Cutting a 12-site piece of the triangular lattice into fragments: lower bounds in the attractive Hubbard model

The sites, with one orbital each, lie on a triangular grid:

                 1
       2   3   4   5   6
 7   8   9  10      11  12

The 18 nearest-neighbour bonds are 2–3–4–5–6, 7–8–9–10, 11–12, 1–4, 1–5, 2–8, 2–9, 3–9, 3–10, 4–10, 5–11, 6–11 and 6–12. The Hamiltonian is H = −t Σ hᵢⱼ + U Σ nᵢ↑nᵢ↓, where hᵢⱼ = Σσ (c†ᵢσ cⱼσ + h.c.) hops along a bond. Here t = 1 and U = −6, so energies are in units of t.

We bound E₀, the lowest energy of this finite lattice model with 10 electrons, using interacting pieces of at most five sites.

Bounds are rounded outwards (lower ones down, upper ones up, after a tiny safety margin that can shift even round values). Gaps and percentages come from the printed numbers.

From above, the best determinant found gives −34.968 and a Lanczos vector of spin 0 over 627,264 determinants gives E₀ ≤ −37.004, with a hopping energy of −12.7. For a lower bound, put xᵢ = nᵢ − 1 and qᵢ = xᵢ²/2. Since Σxᵢ = −2, the on-site terms equal −6Σqᵢ + 6, and any multiple μ(Σxᵢ + 2) can be subtracted. If H is cut into pieces, E₀ is at least the sum of their lowest eigenvalues, each taken over all electron numbers N and spins S (Anderson's bound).

Start with the bonds. Each term is shared equally among those of the 18 pieces that contain it. Here μ = −1.2, which leaves a constant of 8.4. Like pieces share a row.

piece | how many | N, S | energy ≥
−h₁₄ − 3q₁ − 1.5q₄ + 0.6x₁ + 0.3x₄ | 2 | 2, 0 | −3.475
−h₂₃ − 2q₂ − 1.5q₃ + 0.4x₂ + 0.3x₃ | 8 | 2, 0 | −3.064
−h₂₈ − 2(q₂ + q₈) + 0.4(x₂ + x₈) | 2 | 2, 0 | −3.237
−h₃₄ − 1.5(q₃ + q₄) + 0.3(x₃ + x₄) | 3 | 2, 0 | −2.887
−h₆,₁₂ − 2q₆ − 3q₁₂ + 0.4x₆ + 0.6x₁₂ | 2 | 2, 0 | −3.636
−h₇₈ − 6q₇ − 2q₈ + 1.2x₇ + 0.4x₈ | 1 | 0, 0 | −5.601

So E₀ ≥ 8.4 − 2×3.475 − 8×3.064 − 2×3.237 − 3×2.887 − 2×3.636 − 5.601 = −51.070. The pieces' ground states disagree: ⟨q₈⟩ is 0.351 in {8, 9} but 0.500 in {7, 8} (the symmetry-averaged trial state has 0.422). Moving a little of a term to the piece where it contributes the higher energy raises the sum.

The next table tunes the shares, then adds a free-electron piece that spans the whole graph (its minimum is −Σ|one-electron levels|), and then lets overlapping pieces trade terms Sᵢ·Sⱼ, xᵢxⱼ and longer hops that cancel in the sum. Each entry has its own tuned μ. A piece that lies inside a larger one is dropped. A linking piece is a bond that those rings miss, with its neighbours if that makes at most six.

pieces | how many | sites in each | equal | tuned | free piece | trades | gap/hopping energy | seconds
bonds | 18 | 2 | −51.01 | −50.05 | −44.02 | −44.02 | 55% | 3.4
stars (a site and its neighbours) | 6 | 4–5 | −38.99 | −37.83 | −37.83 | −37.73 | 5.7% | 5.3
connected triples | 27 | 3 | −44.17 | −41.82 | −41.20 | −40.77 | 30% | 8.6
connected sets of four | 39 | 4 | −42.94 | −38.61 | −38.61 | −38.50 | 12% | 36
fused triangles (joined in pairs where they share a bond) with linking pieces | 6 | 3–4 | −39.76 | −39.10 | −39.04 | −38.98 | 16% | 1.2

For the stars, the three steps remove 58%, 0% and 5% of the equal shares' gap.

Here is a whole certificate on the stars, with the shares from the column “tuned” rounded. Here μ = 0.05, which leaves a constant of 5.9. A piece's slack is its mean in the trial state less its bound.

piece | copies | N, S | energy ≥ | slack
−0.78h₁₄ − 0.25h₁₅ − 0.41h₃₄ − 0.01h₃,₁₀ − 0.52h₄₅ − 0.54h₄,₁₀ − 3.06q₁ + 0.09q₃ − 5.44q₄ − 0.65q₅ − 0.66q₁₀ − 0.02(x₁ + x₄) + 0.01(x₃ + x₁₀) − 0.04x₅ | 1 | 5, 1/2 | −5.964 | 0.183
−0.22h₁₄ − 0.75h₁₅ − 0.48h₄₅ − 0.42(h₅₆ + h₅,₁₁) − 2.94q₁ − 0.27q₄ − 5.62q₅ − 0.19(q₆ + q₁₁) − 0.03(x₁ + x₄) + 0.01x₅ + 0.04(x₆ + x₁₁) | 1 | 2, 0 | −5.594 | 0.152
−0.49h₂₃ − 0.14h₂₉ − 0.59h₃₄ − 0.54h₃₉ − 0.91h₃,₁₀ − 0.46h₄,₁₀ − 0.58h₉,₁₀ − 0.33q₂ − 5.47q₃ − 0.29q₄ − 1.16q₉ − 5.45q₁₀ + 0.07x₂ − 0.05x₃ − 0.01x₉ − 0.13x₁₀ | 1 | 4, 0 | −7.897 | 0.217
−0.51h₂₃ − 0.48h₂₈ − 0.85h₂₉ − 0.46h₃₉ − 0.08h₃,₁₀ − 0.57h₈₉ − 0.42h₉,₁₀ − 5.29q₂ − 0.62q₃ − 0.94q₈ − 4.94q₉ + 0.11q₁₀ − 0.14x₂ − 0.01x₃ − 0.05x₉ + 0.07x₁₀ | 1 | 2, 0 | −7.235 | 0.172
−0.52h₂₈ − 0.01h₂₉ − h₇₈ − 0.43h₈₉ − 0.38q₂ − 6q₇ − 5.06q₈ + 0.1q₉ + 0.02x₂ − 0.05(x₇ + x₈) + 0.01x₉ | 1 | 4, 0 | −6.606 | 0.076
−0.58(h₅₆ + h₅,₁₁) − (h₆,₁₁ + h₆,₁₂ + h₁₁,₁₂) + 0.27q₅ − 5.81(q₆ + q₁₁) − 6q₁₂ − 0.02x₅ − 0.09(x₆ + x₁₁) − 0.05x₁₂ | 1 | 3, 1/2 | −10.451 | 0.042

So E₀ ≥ 5.9 − 5.964 − 5.594 − 7.897 − 7.235 − 6.606 − 10.451 = −37.847. The slacks add up to 0.842, which is this certificate's gap up to rounding, and 26% of that lies in the piece on {2, 3, 4, 9, 10}. The best entry in the table of all the cuts gives −37.73 ≤ E₀ ≤ −37.004.